Building a superpotential for a power-law potential in four dimensions, one function at a time

In the continuum in four dimensions, H = −∇² + V(r) (ħ = 1, mass ½), with V(r) = r^(1/4). Bound the lowest level E with ℓ = 0 and with ℓ = 2 by factorizing H. Errors are relative to the kinetic energy.

Bounds are rounded outwards (lower ones down, upper ones up). Errors come from the printed numbers, unless stated otherwise.

For ℓ = 0 and any φ(r), let A = d/dr − 3/(2r) + φ. On reduced radial functions H = A†A + L, where L = V + φ′ + 3φ/r − φ², so E ≥ inf L (Barta), as A†A ≥ 0. If the solution of Au = 0 has a finite norm and energy, it gives the upper bound ⟨L⟩. Maximizing inf L is a convex problem. Of 28 candidate terms, each step adds the one that does best and can be rounded and proved in interval arithmetic, with near ties going to the shorter formula. A few of the others, picked by rank, are compared with it, using unrounded and uncertified optima. The tables give each step's bounds, L at a few radii, and the time to round and prove the lower bound. Errors are measured from the middle of the node count's interval.

1. Alone, r^(1/8) leaves an error of 23%. Using r/√(1 + r²) instead would make it 1.2 times as large, and using a constant instead would make it 1.3 times as large. With φ = 0.35r^(1/8), L = 1.09375/r^(7/8) + 0.8775r^(1/4) ≥ 1.565, tightest at r ≈ 3.7. Here u = r^(3/2) exp(−14r^(9/8)/45).
2. Adding r e^(−0.05r) removes 89% of the error. That gain would be 97% as large with r/√(25 + r²), 20% with 1/(5 + r) and under 1% with 1/r. With φ = 0.16r^(1/8) + 0.067r e^(−0.05r), L = 0.5/r^(7/8) + 0.9744r^(1/4) + 0.268e^(−0.05r) − 0.00335r e^(−0.05r) − 0.02144r^(9/8) e^(−0.05r) − 0.004489r²e^(−0.1r) ≥ 1.6021, tightest at r ≈ 3.1. Here u = r^(3/2) exp(−32r^(9/8)/225 + 26.8e^(−0.05r) + 1.34r e^(−0.05r)).
3. Adding r/√(4 + r²) removes 90% of the error. That gain would be 95% as large with r/(1 + r²), 23% with 1/(2 + r) and under 1% with 1/r. With φ = 0.043r^(1/8) + 0.0679r e^(−0.05r) + 0.1457r/√(4 + r²), φ′ = 0.005375/r^(7/8) + 0.003395(20 − r)e^(−0.05r) + 0.5828/(4 + r²)^(3/2) and L ≥ 1.60642, tightest at r ≈ 3.3 and 7.5.
4. Adding r e^(−0.04r²) removes 55% of the error. That gain would be 81% as large with r/(25 + r²). With φ = 0.05r^(1/8) + 0.0699r e^(−0.05r) + 0.1225r/√(4 + r²) + 0.00269r e^(−0.04r²), φ′ = 0.00625/r^(7/8) + 0.003495(20 − r)e^(−0.05r) + 0.49/(4 + r²)^(3/2) + 0.0001076(25 − 2r²)e^(−0.04r²) and L ≥ 1.60668, tightest at r ≈ 3.1 and 6.2.
5. Adding r/√(400 + r²) removes 57% of the error. That gain would be 98% as large with r e^(−0.5r). With φ = 0.053r^(1/8) + 0.06r e^(−0.05r) + 0.1168r/√(4 + r²) + 0.00497r e^(−0.04r²) + 0.14953r/√(400 + r²), φ′ = 0.006625/r^(7/8) + 0.003(20 − r)e^(−0.05r) + 0.4672/(4 + r²)^(3/2) + 0.0001988(25 − 2r²)e^(−0.04r²) + 59.812/(400 + r²)^(3/2) and L ≥ 1.606801, tightest at r ≈ 1.3, 3.0, 5.1 and 8.8.

A validated node count gives 1.606893520 < E < 1.606893521, with a kinetic energy near 0.179.
step | lower | error | upper | error | L(1) | L(2.6) | L(4.2) | L(6.3) | L(10) | time
1 | 1.565 | 23% | 1.6129 | 3.4% | 1.971 | 1.588 | 1.568 | 1.609 | 1.706 | 9 ms
2 | 1.6021 | 2.7% | 1.60707 | 0.099% | 1.7017 | 1.6031 | 1.6038 | 1.6048 | 1.6031 | 40 ms
3 | 1.60642 | 0.26% | 1.6068951 | 0.00088% | 1.60726 | 1.60683 | 1.60667 | 1.60668 | 1.60915 | 70 ms
4 | 1.60668 | 0.12% | 1.6068955 | 0.0011% | 1.60697 | 1.60674 | 1.60675 | 1.60668 | 1.61017 | 90 ms
5 | 1.606801 | 0.052% | 1.60689393 | 0.00023% | 1.607658 | 1.606818 | 1.606816 | 1.606838 | 1.607008 | 0.1 s

Refitting without one term multiplies the final unrounded error by 530 (r^(1/8)), 74 (r e^(−0.05r)), 16 (r/√(4 + r²)), 4.2 (r e^(−0.04r²)) and 2.4 (r/√(400 + r²)). At step 5 the dual optimum (uncertified), the lowest-energy distribution that these terms can't rule out, puts probabilities 0.066, 0.412, 0.428 and 0.094 at r ≈ 1.31, 3.09, 5.34 and 8.58. Its ⟨r⟩ ≈ 4.45 and ⟨V⟩ ≈ 1.43 compare with the true 4.45 and 1.43.

For ℓ = 2, L = V + φ′ + 7φ/r − φ².

1. Alone, r^(1/8) leaves an error of 11%. Using r/√(4 + r²) instead would make it 1.2 times as large, and using a constant instead would make it 1.3 times as large. With φ = 0.35r^(1/8), L = 2.49375/r^(7/8) + 0.8775r^(1/4) ≥ 1.879, tightest at r ≈ 7.7. Here u = r^(7/2) exp(−14r^(9/8)/45).
2. Adding r/(400 + r²) removes 94% of the error. That gain would be 98% as large with r e^(−0.05r). With φ = 0.13r^(1/8) + 16.24r/(400 + r²), L = 0.92625/r^(7/8) + 0.9831r^(1/4) + 129.92/(400 + r²) − 4.2224r^(9/8)/(400 + r²) − 296.2176r²/(400 + r²)² ≥ 1.9004, tightest at r ≈ 5.0 and 9.8. Here u = r^(7/2) (400 + r²)^(−8.12) exp(−26r^(9/8)/225).
3. Adding r e^(−0.0025r²) removes 61% of the error. That gain would be 56% as large with r/√(400 + r²). With φ = 0.14r^(1/8) + 29r/(400 + r²) − 0.03385r e^(−0.0025r²), φ′ = 0.0175/r^(7/8) − 29(20 + r)(r − 20)/(400 + r²)² + 0.00016925(r² − 200)e^(−0.0025r²) and L ≥ 1.90125, tightest at r ≈ 6.0 and 11.

A validated node count gives 1.90179507 < E < 1.90179508, with a kinetic energy near 0.211.
step | lower | error | upper | error | L(3) | L(5.9) | L(8.2) | L(11) | L(20) | time
1 | 1.879 | 11% | 1.9053 | 1.7% | 2.108 | 1.895 | 1.881 | 1.904 | 2.037 | 9 ms
2 | 1.9004 | 0.66% | 1.901866 | 0.034% | 1.9142 | 1.9009 | 1.9010 | 1.9010 | 1.9701 | 40 ms
3 | 1.90125 | 0.26% | 1.9018040 | 0.0042% | 1.9233 | 1.90126 | 1.90150 | 1.90126 | 1.90454 | 50 ms

At step 3 the dual optimum (uncertified), the lowest-energy distribution that these terms can't rule out, puts probabilities 0.5184, 0.4799 and 0.0017 at r ≈ 6.01, 11.0 and 23.7. Its ⟨r⟩ ≈ 8.43 and ⟨V⟩ ≈ 1.69 compare with the true 8.44 and 1.69.

These factorizations alone put the excitation energy between 0.29435 and 0.29501.